Which of P, Q, G, T1 and T2 are needed: 8 electrons in 7 orbitals of the molecule C1=[SiH]NC1

The molecule C₂H₅NSi (SMILES C1=[SiH]NC1, with its heavy atoms numbered from the left). Bond lengths in Å: C1–Si 1.78; C1–H5 1.08. We keep 8 electrons in 7 atom-centred combinations of RHF/cc-pVDZ orbitals, and freeze the other 30. They are 1 = sp(C1→H5), 2 = s(H5), 3 = sp(C1→Si), 4 = sp(Si→C1), 5 = p(N), 6 = p(C1), 7 = p(Si).

H = Σ h_pq E_pq + ½ Σ (pq|rs)(E_pq E_rs − δ_qr E_ps), where E_pq = a_p†a_q + b_p†b_q, and a and b annihilate up and down electrons. Our bounds are for this finite model, defined by these rounded integrals, with h_pq = h_qp, (pq|rs) = (qp|rs) = (rs|pq) and all others zero. Repulsion integrals under 6 were replaced by their mean field. All energies are in millihartree.
h11 = −3143, h22 = −2365, h33 = −3236, h44 = −2450, h55 = −2352, h66 = −2900, h77 = −2094, h12 = −406, h13 = −73, h14 = −24, h15 = 14, h16 = 14, h17 = 14, h23 = −102, h24 = −65, h25 = −12, h26 = −5, h27 = −14, h34 = −368, h35 = −4, h36 = −3, h37 = 7, h45 = −20, h46 = 22, h47 = 43, h56 = −24, h57 = −100, h67 = −79
(11|11) = 823, (11|22) = 508, (11|33) = 617, (11|44) = 321, (11|55) = 205, (11|66) = 583, (11|77) = 242, (22|22) = 801, (22|33) = 361, (22|44) = 229, (22|55) = 158, (22|66) = 366, (22|77) = 187, (33|33) = 784, (33|44) = 415, (33|55) = 236, (33|66) = 565, (33|77) = 291, (44|44) = 497, (44|55) = 265, (44|66) = 328, (44|77) = 376, (55|55) = 671, (55|66) = 217, (55|77) = 257, (66|66) = 570, (66|77) = 253, (77|77) = 377
(12|12) = 15, (13|13) = 53, (14|14) = 9, (16|16) = 62, (23|23) = 8, (26|26) = 6, (34|34) = 15, (36|36) = 60, (46|46) = 9, (47|47) = 59, (67|67) = 6
(11|13) = 12, (11|14) = 39, (11|17) = 10, (11|23) = 11, (11|24) = −6, (11|34) = −18, (11|36) = −21, (11|46) = 10, (11|47) = −8, (11|56) = 8, (11|67) = −15, (22|12) = 22, (22|13) = 13, (22|14) = 24, (22|17) = 6, (22|23) = −23, (22|24) = −10, (22|26) = −18, (22|36) = −15, (22|47) = −11, (33|12) = −25, (33|13) = 11, (33|16) = −18, (33|23) = 35, (33|26) = 8, (33|34) = 7, (33|37) = 8, (33|56) = 8, (44|12) = −7, (44|14) = −22, (44|16) = −13, (44|23) = 16, (44|34) = 30, (44|46) = −12, (44|67) = 9, (55|13) = −8, (55|14) = −12, (55|16) = −8, (55|23) = 6, (55|34) = −7, (55|46) = −8, (55|56) = 8, (66|12) = −12, (66|14) = 19, (66|16) = 13, (66|23) = 19, (66|26) = 7, (66|36) = 11, (66|46) = 10, (66|56) = 7, (66|67) = −8, (77|14) = −15, (77|16) = −12, (77|23) = 10, (77|34) = 8, (77|46) = −12, (77|47) = −15
(13|16) = −9, (13|23) = −6, (13|36) = −9, (13|47) = −7, (16|17) = −6, (16|36) = 24, (16|46) = 9, (16|47) = 6, (17|47) = −6, (36|46) = 7, (36|47) = 17, (46|47) = 13

We want the energy E of the lowest singlet to within 0.7. In which order should the standard conditions be added, and which make others redundant? The variational 2-RDM (two-electron reduced density matrix) lower bound, or bootstrap, is a semidefinite program. Its unknowns are the one- and two-body moments (expectation values), and it minimizes ⟨H⟩ under conditions that the true state meets. The moments that it finds, the minimizer, need not be those of any state. They can be taken real, and averaged over spin rotations. They obey the sum rules ⟨N⟩ = 8, ⟨E_pq N⟩ = 8⟨E_pq⟩ and ⟨S²⟩ = 0, with ⟨b_p†a_q S₊⟩ = 0 since S₊ = Σ a_p†b_p annihilates a singlet. The usual conditions are ⟨O†O⟩ ≥ 0 for every O that removes two electrons (the P condition), adds two (Q) or moves one (G), and each splits into a singlet and a triplet block by the spin of O. We start with P alone. We leave aside doublet T2, which is by far the largest block. At each step we try several further conditions, and keep the cheapest that meets the target, or else the cheapest that gains at least three quarters as much as the best.

For orbital 1, say, α1 = a1†a1, β1 = b1†b1, α1′ = 1 − α1, n1 = E11, m1 = 2 − n1, q1 = n1 − 1, S1 is its spin, and z1 and s1 project on zero and single occupation. A configuration lists the number of electrons in each orbital. The upper bound comes from a trial state, here the lowest singlet eigenvector, at −13609.804. Its main configurations, with their weights rounded down, are 1111211 17.6%, 1120211 9.9%, 2011211 8.7%, 1111220 7.9%, 0211211 4.3%, 2020211 4.2%. Numbers are computed in floating point unless they are called proved. Proved bounds are rounded outwards. Unproved energies and gains can be off by 1 in their last digit, as we round them so that they add up. Working uses the printed numbers, an expectation value given without working uses the unrounded moments, and a 0 may be a small number rounded.

Step 1. P alone gives −17690.033, which leaves a gap of 4080.229. We show a few of the moments, rounded, in units of 10⁻³. We mostly pick ones that differ a lot from the trial state's, or that a test below depends on.
moment | meaning | trial state | minimizer
m5 | holes in p(N) | 135 | −1879
s1 | sp(C1→H5) singly occupied | 574 | 2282
z5 | p(N) empty | 1 | −2879
q1m5 | excess electrons in sp(C1→H5) times holes in p(N) | 14 | −9026
S1·S5 | spin correlation of sp(C1→H5) and p(N) | −2 | −1658
E21 | an electron from sp(C1→H5) to s(H5) | 973 | 1328
E31 | an electron from sp(C1→H5) to sp(C1→Si) | −17 | 1320
Against the trial state, the minimizer changes the terms of H that move no electrons by −3798.66. Among the others, it saves most on moving an electron from sp(C1→H5) to sp(C1→Si) (−339.35), then an electron from sp(C1→H5) to s(H5) (−217.90), then an electron from sp(C1→H5) to sp(Si→C1) (−130.74).

To find the numbered tests, we scan thousands of simple inequalities at the minimizer, and pick a few that it breaks, favouring short ones with a large estimated gain.

(1) This tests a diagonal element of Q on p(N), with u = a5†b5†.
⟨u†u⟩ = ⟨α5′β5′⟩ = ⟨z5⟩ = −2879, which is impossible. The trial state gives 1.1.

(2) This tests a diagonal element of G on p(N), with u = α5′.
⟨u†u⟩ = ⟨α5′⟩ = ⟨½ m5⟩ = ½(−1879) = −939.5, which is impossible. The trial state gives 67.

Erdahl's T1 condition is ⟨O†O + OO†⟩ ≥ 0 for any sum O of products of three annihilators. The three-body terms cancel. T2 is like T1, but for products of a creator followed by two annihilators. Doublet or quartet limits O to that spin.
A condition's cost is its number of Lagrange multipliers: one for an equation or inequality, and r(r + 1)/2 for each spin block with r rows, which makes 3724 for P, Q and G. Its least eigenvalue is that of its matrix at the current minimizer, in the moments' units, with a row for each distinct product of operators. Its gain is the rise in the bound when we add it and solve again.
condition | cost | least eigenvalue | gain
singlet Q | 406 | −2997 | 3313.068
triplet Q | 231 | −1000 | 2517.902
singlet G | 1225 | −11992 | 4051.463
triplet G | 1225 | −5996 | 3475.704
doublet T1 | 6328 | −2998 | 3944.936
quartet T1 | 630 | −1000 | 2481.276
quartet T2 | 10878 | −5996 | 4014.460
We keep singlet Q, and the gap falls to 767.161.

Step 2.
moment | meaning | trial state | minimizer
m5q7 | holes in p(N) times excess electrons in p(Si) | 69 | 1633
q4q7 | excess electrons in sp(Si→C1) times excess electrons in p(Si) | −50 | −940
q6q7 | excess electrons in p(C1) times excess electrons in p(Si) | −302 | 3206
S3·S5 | spin correlation of sp(C1→Si) and p(N) | −1 | 554
E61E74 | electrons from sp(C1→H5) to p(C1) and from sp(Si→C1) to p(Si) | −1 | −2088

(3) This tests the spins and occupations of sp(Si→C1), p(N) and p(Si) with the T1 operators u = a4a5b7 and v = a4b5a7, writing (u,v) for ⟨u†v + vu†⟩.
(u,u) = ⟨α4α5β7 + α4′α5′β7′⟩ = ⟨¼ + ¼ q4 + ¼ q7 − ¼ q4m5 + ¼ q4q7 − ¼ m5q7 + ⅓ S4·S5 − ⅓ S4·S7 − ⅓ S5·S7⟩ = 250 + ¼(−102) + ¼(175) − ¼(712) + ¼(−940) − ¼(1633) + ⅓(−153) − ⅓(−81) − ⅓(−361) ≈ −457, which is already impossible
(v,v) = ⟨α4β5α7 + α4′β5′α7′⟩ = ⟨¼ + ¼ q4 + ¼ q7 − ¼ q4m5 + ¼ q4q7 − ¼ m5q7 − ⅓ S4·S5 + ⅓ S4·S7 − ⅓ S5·S7⟩ = 250 + ¼(−102) + ¼(175) − ¼(712) + ¼(−940) − ¼(1633) − ⅓(−153) + ⅓(−81) − ⅓(−361) ≈ −409, which is already impossible
(u,v) = ⟨−a5†b7†b5a7⟩ = ⟨⅔ S5·S7⟩ = ⅔(−361) ≈ −241
For O = u + v, (O,O) = −457 + (−409) + 2(−241) = −1348, which is impossible. The trial state gives 297.

(4) The spin of sp(C1→Si) can couple to p(N) only while that holds one electron, and S3·S5 is −¾ in a singlet and ¼ in a triplet. So S3·S5 ≤ ¼ s5.
⟨¼ s5 − S3·S5⟩ = ¼(224) − 554 = −498, which is impossible. The trial state gives 35.

condition | cost | least eigenvalue | gain
triplet Q | 231 | −719 | 601.749
singlet G | 1225 | −2163 | 754.554
triplet G | 1225 | −619 | 535.392
doublet T1 | 6328 | −769 | 734.472
quartet T1 | 630 | −804 | 651.291
quartet T2 | 10878 | −1183 | 735.242
We keep triplet Q, and the gap falls to 165.412.

Step 3.
moment | meaning | trial state | minimizer
s3 | sp(C1→Si) singly occupied | 553 | 711
q1q3 | excess electrons in sp(C1→H5) times excess electrons in sp(C1→Si) | −8 | −432
q1q6 | excess electrons in sp(C1→H5) times excess electrons in p(C1) | 9 | −403
q2q3 | excess electrons in s(H5) times excess electrons in sp(C1→Si) | 8 | 444
E34E76 | electrons from sp(Si→C1) to sp(C1→Si) and from p(C1) to p(Si) | 920 | 1363

(5) An orbital that is empty or doubly occupied acts as a spin ½ (Anderson's pseudospin), which adding a pair flips. W = ¼[(n2 − 1)(n3 − 1) − (E23² + E32²)] is a product of the pseudospins of s(H5) and sp(C1→Si). It is ¼ or −¾ if neither is singly occupied, and otherwise 0. So W ≤ ¼(1 − s3).
⟨¼(1 − s3) − W⟩ = ⟨¼ − ¼ s3 − ¼ q2q3 + ½ E32²⟩ = 250 − ¼(711) − ¼(444) + ½(−10) ≈ −44, which is impossible. The trial state gives 107.

(6) This tests the amplitude for moving two electrons from sp(C1→H5) and sp(C1→Si) to s(H5) and sp(Si→C1) with the T1 operators u = a1b3a6, v = a1b4a6 and w = a2b4a6.
(u,u) = ⟨α1β3α6 + α1′β3′α6′⟩ = ⟨¼ + ¼ q1q3 + ¼ q1q6 + ¼ q3q6 − ⅓ S1·S3 + ⅓ S1·S6 − ⅓ S3·S6⟩ = −70, which is already impossible
(v,v) = ⟨α1β4α6 + α1′β4′α6′⟩ = ⟨¼ + ¼ q1q4 + ¼ q1q6 + ¼ q4q6 − ⅓ S1·S4 + ⅓ S1·S6 − ⅓ S4·S6⟩ = 371
(w,w) = ⟨α2β4α6 + α2′β4′α6′⟩ = ⟨¼ + ¼ q2q4 + ¼ q2q6 + ¼ q4q6 − ⅓ S2·S4 + ⅓ S2·S6 − ⅓ S4·S6⟩ = 354
(u,v) = ⟨−b4†b3 + b4†b3α1 + b4†b3α6⟩ = ⟨⅙ E43 + ⅓ E43q1 + ⅓ E43q6 + ⅙ E13E41 + ⅙ E63E46⟩ = 114
(u,w) = ⟨a2†b4†b3a1⟩ = ⟨⅓ E21E43 + ⅙ E41E23⟩ = 124
(v,w) = ⟨−a2†a1 + a2†a1β4 + a2†a1α6⟩ = ⟨⅓ E21q4 + ⅙ E21q6 + ⅙ E41E24 − ⅙ E61E26⟩ = 14
For O = 3u − v − w, (O,O) = 9(−70) + 371 + 354 − 6(114) − 6(124) + 2(14) = −1305, which is impossible. The trial state gives 826.

condition | cost | least eigenvalue | gain
singlet G | 1225 | −722 | 154.377
triplet G | 1225 | −23 | 3.944
doublet T1 | 6328 | −152 | 133.785
quartet T1 | 630 | −139 | 49.728
quartet T2 | 10878 | −163 | 134.220
The last addition has cut the gain of triplet G from 535.392 to 3.944. We keep singlet G, and the gap falls to 11.035.

Step 4. The unit is now 10⁻⁴.
moment | meaning | trial state | minimizer
S1·S6 | spin correlation of sp(C1→H5) and p(C1) | 157 | 454
S2·S6 | spin correlation of s(H5) and p(C1) | −174 | −479
E41 | an electron from sp(C1→H5) to sp(Si→C1) | −194 | −196
E42E13 | electrons from s(H5) to sp(Si→C1) and from sp(C1→Si) to sp(C1→H5) | −4795 | −4353
E72E16 | electrons from s(H5) to p(Si) and from p(C1) to sp(C1→H5) | −4059 | −3516
Against the trial state, the minimizer changes the terms of H that move no electrons by −19.10. Among the others, it saves most on moving an electron from sp(C1→H5) to sp(Si→C1) (−0.72), then a pair from sp(C1→Si) to sp(Si→C1) (−0.38), then an electron from s(H5) to sp(C1→Si) (−0.35).

(7) This tests the amplitude for moving an electron from sp(C1→H5) to s(H5) with the G operators u = b1†a2, v = b1†a1 and w = b6†a7.
⟨u†u⟩ = ⟨β1′α2⟩ = ⟨¼ − ¼ q1 + ¼ q2 − ¼ q1q2 + ⅓ S1·S2⟩ = 1433
⟨v†v⟩ = ⟨α1β1′⟩ = ⟨½ s1⟩ = 2967
⟨w†w⟩ = ⟨β6′α7⟩ = ⟨¼ − ¼ q6 + ¼ q7 − ¼ q6q7 + ⅓ S6·S7⟩ = 925
⟨u†v⟩ = ⟨a2†a1 − a2†a1β1⟩ = ⟨½ E21m1⟩ = 2060
⟨u†w⟩ = ⟨−a7†b1†b6a2⟩ = ⟨−⅙ E12E76 − ⅓ E72E16⟩ = −270
⟨v†w⟩ = ⟨−a7†b1†b6a1⟩ = ⟨−⅙ E76 − ⅙ E76q1 − ⅓ E16E71⟩ = −78
For O = 10u − 7v + 2w, ⟨O†O⟩ = 100(1433) + 49(2967) + 4(925) − 140(2060) + 40(−270) − 28(−78) = −4633, which is impossible. The trial state gives 5085.

(8) This tests the amplitude for moving two electrons from s(H5) and sp(C1→Si) to sp(C1→H5) and sp(Si→C1) with the T1 operators u = a1a2b3, v = a1b1a4 and w = a1b2a3.
(u,u) = ⟨α1α2β3 + α1′α2′β3′⟩ = ⟨¼ + ¼ q1q2 + ¼ q1q3 + ¼ q2q3 + ⅓ S1·S2 − ⅓ S1·S3 − ⅓ S2·S3⟩ = −4, which is already impossible
(v,v) = ⟨α1β1α4 + α1′β1′α4′⟩ = ⟨½ − ½ s1 + ½ q1q4⟩ = 2056
(w,w) = ⟨α1β2α3 + α1′β2′α3′⟩ = ⟨¼ + ¼ q1q2 + ¼ q1q3 + ¼ q2q3 − ⅓ S1·S2 + ⅓ S1·S3 − ⅓ S2·S3⟩ = 3174
(u,v) = ⟨−a4†b1†b3a2⟩ = ⟨−⅙ E12E43 − ⅓ E42E13⟩ = −198
(u,w) = ⟨−a2†b3†b2a3⟩ = ⟨⅔ S2·S3⟩ = −189
(v,w) = ⟨a4†b1†b2a3⟩ = ⟨⅓ E12E43 + ⅙ E42E13⟩ = 2574
For O = 5u + 4v − 3w, (O,O) = 25(−4) + 16(2056) + 9(3174) + 40(−198) − 30(−189) − 24(2574) = −2664, which is impossible. The trial state gives 2519.

condition | cost | least eigenvalue | gain
triplet G | 1225 | −282 | 6.084
doublet T1 | 6328 | −172 | 9.018
quartet T1 | 630 | −18 | 0.748
quartet T2 | 10878 | −283 | 9.793
The last addition has raised the gain of triplet G from 3.944 to 6.084. We keep doublet T1, and the gap falls to 2.017.

Step 5. The unit is now 10⁻⁵.
moment | meaning | trial state | minimizer
S1·S6 | spin correlation of sp(C1→H5) and p(C1) | 1568 | 2442
S1·S7 | spin correlation of sp(C1→H5) and p(Si) | −1570 | −2429
S2·S6 | spin correlation of s(H5) and p(C1) | −1739 | −2762
E41 | an electron from sp(C1→H5) to sp(Si→C1) | −1935 | −1915
E75 | an electron from p(N) to p(Si) | 38049 | 38273

(9) This tests the amplitude for moving an electron from p(C1) to p(Si) with the T1 operators u = a1a2a6 and v = a1a2a7.
(u,u) = ⟨α1α2α6 + α1′α2′α6′⟩ = ⟨¼ + ¼ q1q2 + ¼ q1q6 + ¼ q2q6 + ⅓ S1·S2 + ⅓ S1·S6 + ⅓ S2·S6⟩ = 34
(v,v) = ⟨α1α2α7 + α1′α2′α7′⟩ = ⟨¼ + ¼ q1q2 + ¼ q1q7 + ¼ q2q7 + ⅓ S1·S2 + ⅓ S1·S7 + ⅓ S2·S7⟩ = 74
(u,v) = ⟨−a7†a6 + a7†a6α1 + a7†a6α2⟩ = ⟨−⅙ E76 + ⅙ E76q1 + ⅙ E76q2 − ⅙ E16E71 − ⅙ E26E72⟩ = 86
For O = 3u − 2v, (O,O) = 9(34) + 4(74) − 12(86) = −430, which is impossible. The trial state gives 459.

condition | cost | least eigenvalue | gain
triplet G | 1225 | −395 | 0.809
quartet T1 | 630 | −69 | 0.130
quartet T2 | 10878 | −393 | 1.128
We keep quartet T2, and the gap falls to 0.889.

We stop here, at our limit of five steps.

The bound falls short of the target.

T2′ extends T2 by letting each of its two squares add its own single annihilators, on any of the same orbitals, to O.
We are left with singlet P, triplet P, singlet Q, triplet Q, singlet G, doublet T1 and quartet T2, which cost 19705 and leave 0.889. For comparison, P, Q and G leave 4.951, and all nine blocks leave 0.790. Adding all of T2′ to those, at a cost of 74781, would leave 0.133.

For the conditions that we kept, the Lagrange multipliers write H as a constant plus terms with nonnegative expectation values (a sum-of-squares certificate, too long to print). Rounding them and the trial state, checking in exact arithmetic and rounding the result outwards proves −13610.693 ≤ E ≤ −13609.803.
Evaluating the certificate in the trial state shows where the remaining gap is, rounded so as to add up: 0.029 in singlet P, 0.087 in singlet Q, 0.005 in triplet Q, 0.306 in singlet G, 0.167 in doublet T1 and 0.295 in quartet T2. The other condition has under 0.001.